Quantum bond vibrations in a C₁₄H₈⁻ skeleton with one four-membered ring, two five-membered rings and one seven-membered ring

In a Su–Schrieffer–Heeger model without Coulomb terms, 15 π electrons in all, each of spin ½, move on 14 carbon atoms, bonded along 1–2–3–4–5–6–7–8–1, 2–6, 3–14–13–4, 5–9–10–11–12–13. The one-electron matrix h has −t on each of the 17 bonds, and each t is the coordinate of its own untruncated oscillator, with the potential (t − 1)²/κ and the quantum ω. In units of an unstrained bond's hopping, κ = 1 and ω = 0.2. Enclose the ground energy E, counted from the free oscillators' zero-point energy.

Bounds are rounded outwards (lower ones down, upper ones up), and both terms of a bond's energy are rounded so as to lower it. The tables' gaps come from the printed numbers.

At t = 1, det(x + h) = x¹⁴ − 17x¹² + 108x¹⁰ − 4x⁹ − 323x⁸ + 30x⁷ + 465x⁶ − 70x⁵ − 291x⁴ + 54x³ + 64x² − 14x − 1. The occupied Hückel levels are −2.619, −1.976, −1.690, −1.372, −0.931, −0.585, −0.317, 0.057, the last singly, which before rounding give −18.922. A Lewis structure that doubles 1–2, 3–4, 5–6, 7–8, 9–10, 11–12, at t = 2, gives E ≤ −6·3 = −18.

At any geometry the electrons' energy is at least −tr|X| + μ, with X = h − μ, and tr|X| ≤ tr(A + XA⁻¹X)/2 for every matrix A > 0. That is quadratic in the t's, so H lies above a set of softened harmonic oscillators. For μ = 0 and a diagonal A, each atom adds −A/2. A bond gains −ct², with c the mean of 1/A on its two atoms, and its ground energy is −c/(1 − κc) + (ω/2)(√(1 − κc) − 1).
A = 2.6, as in McClelland's bound, gives E ≥ −14·1.3 − 17(0.625 + 0.0216) = −29.1922. Better, take A = 2.4 on the eight atoms with two bonds and 2.8 on the six atoms with three bonds:
five bonds of type 2–2: c = 5/12, 1 − κc = 7/12, energy −0.7143 − 0.0237
six bonds of type 2–3: c = 65/168, 1 − κc = 103/168, energy −0.6311 − 0.0217
six bonds of type 3–3: c = 5/14, 1 − κc = 9/14, energy −0.5556 − 0.0199
So E ≥ −(8·2.4 + 6·2.8)/2 − 5·0.738 − 6·0.6528 − 6·0.5755 = −29.0598.

From above, relaxing the bonds to t = 1 + κp, with p the bond order, moves the levels to −3.96, −3.13, −2.65, −2.22, −1.47, −0.95, −0.60, 0.13, at an elastic cost of 5.480. From the unrounded levels, that determinant gives E ≤ −24.356, and mixing in states with one phonon and one electron–hole pair gives E ≤ −24.511 (20 ms). The tables give upper minus lower bound relative to the upper bound's gain over Hückel, here 5.589. The choice A = |X|, with μ at the Fermi level, makes the inequality exact at one geometry, but here μ lies on the half-filled level, so |X| is singular. The first two rows are worked above, and the last bound is a separate certificate with a full matrix A.
A | E ≥ | gap
a number | −29.1922 | 84%
by number of bonds | −29.0598 | 81%
optimized (40 ms) | −25.373 | 15%

The optimized A leaves frequencies of 0.15 to 0.81 times ω. Against the determinant it loses 1.017, 34% of that in the potential's minimum and 66% in zero-point energy, while the phonon admixture gains 0.155. Uncertified:
bonds | relaxed t | mean t in the lower bound
1–2, 10–11 | 1.58 | 1.57
1–8 | 1.67 | 1.64
2–3 | 1.46 | 1.44
2–6 | 1.52 | 1.51
3–4 | 1.34 | 1.40
3–14 | 1.64 | 1.57
4–5 | 1.68 | 1.60
4–13 | 1.31 | 1.31
5–6 | 1.39 | 1.41
5–9 | 1.49 | 1.51
6–7 | 1.62 | 1.59
7–8 | 1.63 | 1.63
9–10 | 1.73 | 1.69
11–12 | 1.66 | 1.66
12–13 | 1.63 | 1.59
13–14 | 1.51 | 1.52

one change | range of relaxed t | E ≥, optimized A | E ≤ | gap
ω = 0.03 | as above | −24.782 | −24.382 | 7.3%
ω = 0.3 | as above | −25.701 | −24.576 | 20%
ω = 0.5 | as above | −26.311 | −24.690 | 28%
ω = 1 | as above | −27.672 | −24.915 | 46%
κ = 0.1 | 1.04 to 1.07 | −19.650 | −19.485 | 29%
κ = 0.2 | 1.07 to 1.14 | −20.309 | −20.046 | 23%
κ = 0.3 | 1.11 to 1.21 | −20.956 | −20.606 | 21%
κ = 1.2 | 1.36 to 1.89 | −26.631 | −25.627 | 15%
κ = 1.5 | 1.40 to 2.17 | −28.525 | −27.308 | 15%